Seven quantum particles joined as a network of 11 bonds: bounds from springs

Seven distinguishable particles of mass 1 move in the three-dimensional continuum at zero total momentum. They are bonded along 12, 14, 16, 26, 27, 36, 37, 46, 47, 56, 57, and H = Σpᵢ²/2mᵢ + Σ_bonds v(r), with ħ = 1. Bound the ground-state energy E for v = √r and v = r⁶.

Bounds are rounded outwards (lower ones down, upper ones up), and the constants in their formulas in the safe direction. Percentages come from the printed numbers.

If the kinetic energy is at least Σap², with each p conjugate to its bond, then E is at least the sum of the lowest levels e(a) of ap² + v. The naive split divides each particle's 1/2m equally among its bonds. Any springs kr²/2 on the bonds give a split that wastes nothing: if their ground state has ⟨r²⟩ = (3/2)D on a bond, then a = kD²/2 and p = Σₗ⟨rₗ·r⟩pₗ/⟨r²⟩ (optimized Hall–Post). In the tables D, a and e are rounded down in turn, and sums count each bond of a row. For k = 1 the normal modes' z = ω² solve (z − 2)(z − 3)(z − 5)(z³ − 12z² + 42z − 42) = 0, and are 1.74, 2, 3, 3.66, 5, 6.60, so Σω = ΣD ≈ 11.18.
bonds | naive a | D | a
12, 14 | 1/6 + 1/6 = 1/3 | 1.02417 | 0.52446
16 | 1/6 + 1/10 = 4/15 | 0.94134 | 0.44306
26, 46 | 1/6 + 1/10 = 4/15 | 0.94576 | 0.44723
27, 47 | 1/6 + 1/8 = 7/24 | 1.00641 | 0.50643
36, 56 | 1/4 + 1/10 = 7/20 | 1.06342 | 0.56543
37, 57 | 1/4 + 1/8 = 3/8 | 1.08117 | 0.58446

For v = √r, scaling gives e(a) ≥ 1.83339 a^(1/5). The best springs obey k ∝ 1/D^(3/4), solved by iteration (0.05 s) and rounded.
bond | naive e | e at k = 1 | tuned k | D | a | e
12 (×2) | 1.471 | 1.61137 | 0.93 | 1.05175 | 0.51437 | 1.60512
16 | 1.407 | 1.55792 | 1 | 0.95638 | 0.45733 | 1.56783
26 (×2) | 1.407 | 1.56084 | 0.99 | 0.96383 | 0.45983 | 1.56954
27 (×2) | 1.432 | 1.60014 | 0.94 | 1.04050 | 0.50884 | 1.60166
36 (×2) | 1.486 | 1.63580 | 0.89 | 1.12234 | 0.56054 | 1.63296
37 (×2) | 1.506 | 1.64666 | 0.87 | 1.14928 | 0.57456 | 1.64105
Summing over bonds gives E ≥ 16.011 (naive), 17.66754 (k = 1) and 17.66849 (tuned k). Parabolas α + 0.214 kr²/2 that touch v lie above it, so envelope theory gives Σα + (3/2)Σω ≤ 11.218 + 16.163 × √0.214, and E ≤ 18.696. A Gaussian with variances sD has ⟨H⟩ ≤ 4.0406/s + 13.746 s^(1/4), so E ≤ 17.749 at s = 1.14. Write it as exp(−ρ²/4s). Any function of this hyperradius ρ sees at most −0.89792∇² + 6.7441 √ρ in 18 dimensions, the operator that reproduces those terms, so E ≤ 17.732.
Thus 17.66849 ≤ E ≤ 17.732. Relative to the best upper bound, the three splits fall short by 9.7%, 0.36% and 0.36%, and the envelope misses by 5.4%. Tuning the springs closes 1% of the gap left at k = 1.

For v = r⁶, scaling gives e(a) ≥ 4.33859 a^(3/4). The best springs obey k ∝ D², solved by iteration (0.06 s) and rounded.
bond | naive e | e at k = 1 | tuned k | D | a | e
12 (×2) | 1.903 | 2.6738 | 0.96 | 1.06502 | 0.54444 | 2.7498
16 | 1.609 | 2.3561 | 0.84 | 0.99954 | 0.41961 | 2.2619
26 (×2) | 1.609 | 2.3727 | 0.85 | 1.00251 | 0.42713 | 2.2922
27 (×2) | 1.721 | 2.6045 | 0.92 | 1.04618 | 0.50346 | 2.5931
36 (×2) | 1.974 | 2.8289 | 0.98 | 1.08131 | 0.57292 | 2.8570
37 (×2) | 2.079 | 2.9001 | 1 | 1.09066 | 0.59476 | 2.9383
Summing over bonds gives E ≥ 20.181 (naive), 29.1161 (k = 1) and 29.1227 (tuned k). Parabolas α + 4 kr²/2 that touch v lie below it, so envelope theory gives Σα + (3/2)Σω ≥ −10.804 + 16.221 × √4, and E ≥ 21.638. A Gaussian with variances sD has ⟨H⟩ ≤ 4.0555/s + 1348.6 s³, so E ≤ 30.390 at s = 0.178. Functions of its hyperradius see at most −0.90123∇² + 0.17028 ρ⁶ in 18 dimensions, so E ≤ 30.023.
Thus 29.1227 ≤ E ≤ 30.023. Relative to the best upper bound, the three splits fall short by 33%, 3.0% and 3.0%, and the envelope misses by 28%. Tuning the springs closes under 1% of the gap left at k = 1.